Two-sided bounds on the detachment energies of nitrite

Nitrite, NO₂⁻, lies in the yz plane, with z pointing from N along the bisector of its two equal bonds. It has N–O = 1.26 Å and ∠ONO = 116°. Ĥ is the Coulomb Hamiltonian of 14 electrons (10 more are frozen) in 10 orbitals: 4a₁² 5a₁² 3b₂² 1b₁² 4b₂² 1a₂² 6a₁² of Hartree–Fock (RHF) in aug-cc-pVDZ, and the 3 virtual combinations closest to the STO-3G space. Its rounded integrals define a finite-basis problem, not the continuum one. Energies are in eV, with totals counted from E(RHF) = −204.120 Eh. The Fock levels are 4a₁ −16.95 (67% on O), 5a₁ −11.85 (56% on O), 3b₂ −11.69 (78% on O), 1b₁ −10.55 (58% on O), 4b₂ −5.80 (100% on O), 1a₂ −5.15 (100% on O), 6a₁ −4.37 (66% on O), 2b₁ 11.79 (58% on N), 7a₁ 24.63 (52% on O) and 5b₂ 25.97 (54% on N). Percentages are uncertified weights of orbitals on sets of like atoms and, below, of vectors in excitations i → a of the RHF determinant (only the largest are listed).

ψ is the lowest of 1294 ¹A₁ states (in C₂v). Bound the vertical detachment energies I₁ ≤ I₂ ≤ …, counted within each symmetry, to ²A₁, ²A₂ and ²B₂ states of NO₂ in the same orbitals, with trial spaces of up to n + 1 holes and n particles (1h, 2h1p, …) and sharp floors under higher levels. Bounds are rounded outwards. Widths are taken from the printed bounds; other table entries, intermediate steps and diagnostics use unrounded values.

As exceptions, the intervals for I + ε and comparisons between bounds come from the printed numbers. In the tables, the Ritz value θ₁ is an upper bound, and so is rounded up.

A converged Temple bound fixes ψ's energy at −2.9816. Counted from there, Ritz values θ_j are upper bounds on I_j. Let W be the Gram matrix of their residuals, with W₁₁ = σ₁². Let β_m be level m + 1, rounded down after an untimed diagonalization and proved by a Cholesky factorization, so that I_(m+1) ≥ β_m. If θ_m < β_m, the eigenvalues of the m×m matrix θ_j δ_jk − W_jk/√((β_m − θ_j)(β_m − θ_k)) are lower bounds on I₁ to I_m (Lehmann; Temple for m = 1).

²A₁ has 3498 states, beginning with 86% 6a₁ hole, 65% 5a₁ hole, 64% 4b₂ 1a₂ → 2b₁ and 37% 4b₂ 1a₂ → 2b₁, and β₁ = 8.52, β₂ = 9.54 and β₃ = 12.53. The bare 6a₁ hole has θ = 4.374 + 2.982, and 34% of its variance is from 2h1p terms; its largest part is 12% 3b₂ 1b₁ 6a₁ → 2b₁ 5b₂. At 4h3p, θ₁ = 2.833, θ₂ = 8.652, W₁₁ = 6.636, W₂₂ = 9.261 and |W₁₂| = 0.5661. Temple gives I₁ ≥ 2.833 − 6.636/(8.52 − 2.833) ≈ 1.66. For m = 2 the diagonal is 2.833 − 6.636/6.707 = 1.84 and 8.652 − 9.261/0.888 = −1.78, and the coupling 0.5661/√(6.707×0.888) = 0.232, so I₁ ≥ −1.80 and I₂ ≥ 1.85.
space | size | ms | θ₁ | σ₁ | I₁ ≥ (m = 1) | I₁ ≥ (m = 2) | I₁ ≥ (m = 3) | I₂ without β₁
1h | 3 | 22 | 7.36 | 13.5 | −150 | – | – | ≤ 14.84
2h1p | 42 | 23 | 5.37 | 10.8 | −31.51 | – | −311 | [−123.21, 11.63]
3h2p | 325 | 26 | 3.06 | 4.53 | −0.70 | −36.36 | −6.63 | [0.87, 8.98]
4h3p | 1202 | 150 | 2.84 | 2.58 | 1.66 | −1.80 | 2.14 | [6.24, 8.66]
5h4p | 2482 | 1200 | 2.758 | 0.711 | 2.669 | 2.683 | 2.706 | [8.34, 8.54]
6h5p | 3296 | 3200 | 2.7538 | 0.189 | 2.7475 | 2.7485 | 2.7501 | [8.512, 8.527]
At 5h4p, m = 3 is 1.7 times as tight as Temple. At 4h3p, m = 2 is 3.9 times looser than Temple.

²A₂ has 3432 states, beginning with 87% 1a₂ hole, 86% 4b₂ 6a₁ → 2b₁, 75% 4b₂ 6a₁ → 2b₁ and 77% 5a₁ 4b₂ → 2b₁, and β₁ = 7.40, β₂ = 8.67 and β₃ = 13.09. The bare 1a₂ hole has θ = 5.155 + 2.982, and 27% of its variance is from 2h1p terms; its largest part is 14% 3b₂ 1b₁ 1a₂ → 2b₁ 5b₂. At 4h3p, Temple gives I₁ ≥ 4.291 − 2.422²/(7.40 − 4.291) ≈ 2.40.
space | size | ms | θ₁ | σ₁ | I₁ ≥ (m = 1) | I₁ ≥ (m = 2) | I₁ ≥ (m = 3)
1h | 1 | 7 | 8.14 | 12.3 | – | – | –
2h1p | 35 | 23 | 6.56 | 10.4 | −122 | – | −86.37
3h2p | 310 | 26 | 4.46 | 4.10 | −1.24 | −116 | −5.61
4h3p | 1178 | 150 | 4.30 | 2.42 | 2.40 | −1.01 | 3.62
5h4p | 2442 | 1100 | 4.225 | 0.695 | 4.072 | 4.116 | 4.170
6h5p | 3242 | 3500 | 4.2211 | 0.173 | 4.2116 | 4.2142 | 4.2176
At 4h3p, m = 3 is 2.8 times as tight as Temple. At 4h3p, m = 2 is 2.8 times looser than Temple.

²B₂ has 3488 states, beginning with 83% 4b₂ hole, 83% 1a₂ 6a₁ → 2b₁, 46% 3b₂ hole and 36% 3b₂ hole, and β₁ = 7.98, β₂ = 9.55 and β₃ = 11.63. The bare 4b₂ hole has θ = 5.803 + 2.982, and 33% of its variance is from 2h1p terms; its largest part is 11% 3b₂ 1b₁ 4b₂ → 2b₁ 5b₂. At 4h3p, Temple gives I₁ ≥ 4.012 − 2.630²/(7.98 − 4.012) ≈ 2.26.
space | size | ms | θ₁ | σ₁ | I₁ ≥ (m = 1) | I₁ ≥ (m = 2) | I₁ ≥ (m = 3) | I₃ without β₂
1h | 2 | 15 | 8.79 | 13.8 | – | – | – | –
2h1p | 41 | 23 | 6.44 | 10.6 | −66.91 | – | – | ≤ 12.27
3h2p | 321 | 27 | 4.28 | 4.83 | −2.03 | −50.96 | −7.53 | [1.13, 10.04]
4h3p | 1198 | 170 | 4.02 | 2.63 | 2.26 | 2.75 | 3.06 | [6.33, 9.66]
5h4p | 2472 | 1700 | 3.933 | 0.792 | 3.777 | 3.820 | 3.851 | [9.32, 9.56]
6h5p | 3286 | 3400 | 3.9275 | 0.197 | 3.9178 | 3.9205 | 3.9224 | [9.535, 9.553]
At 5h4p, m = 3 is 1.9 times as tight as Temple.

The best bounds, including those from β, compare with Koopmans' theorem (ε is the Fock level, as rounded) as follows, for the distinct tabulated levels enclosed to within 2 eV:
state | largest part | I | width/I | Koopmans' −ε | I + ε
1 ²A₁ | 86% 6a₁ hole | [2.7501, 2.7538] | 0.13% | 4.37 | [−1.6199, −1.6162]
1 ²B₂ | 83% 4b₂ hole | [3.9224, 3.9275] | 0.13% | 5.80 | [−1.8776, −1.8725]
1 ²A₂ | 87% 1a₂ hole | [4.2176, 4.2211] | 0.083% | 5.15 | [−0.9324, −0.9289]
2 ²A₁ | 65% 5a₁ hole | [8.52, 8.527] | 0.082% | 11.85 | [−3.330, −3.323]
3 ²B₂ | 46% 3b₂ hole | [9.55, 9.553] | 0.031% | – | –

So 1 ²B₂ lies at least 0.2901 eV below 1 ²A₂, against Koopmans' order.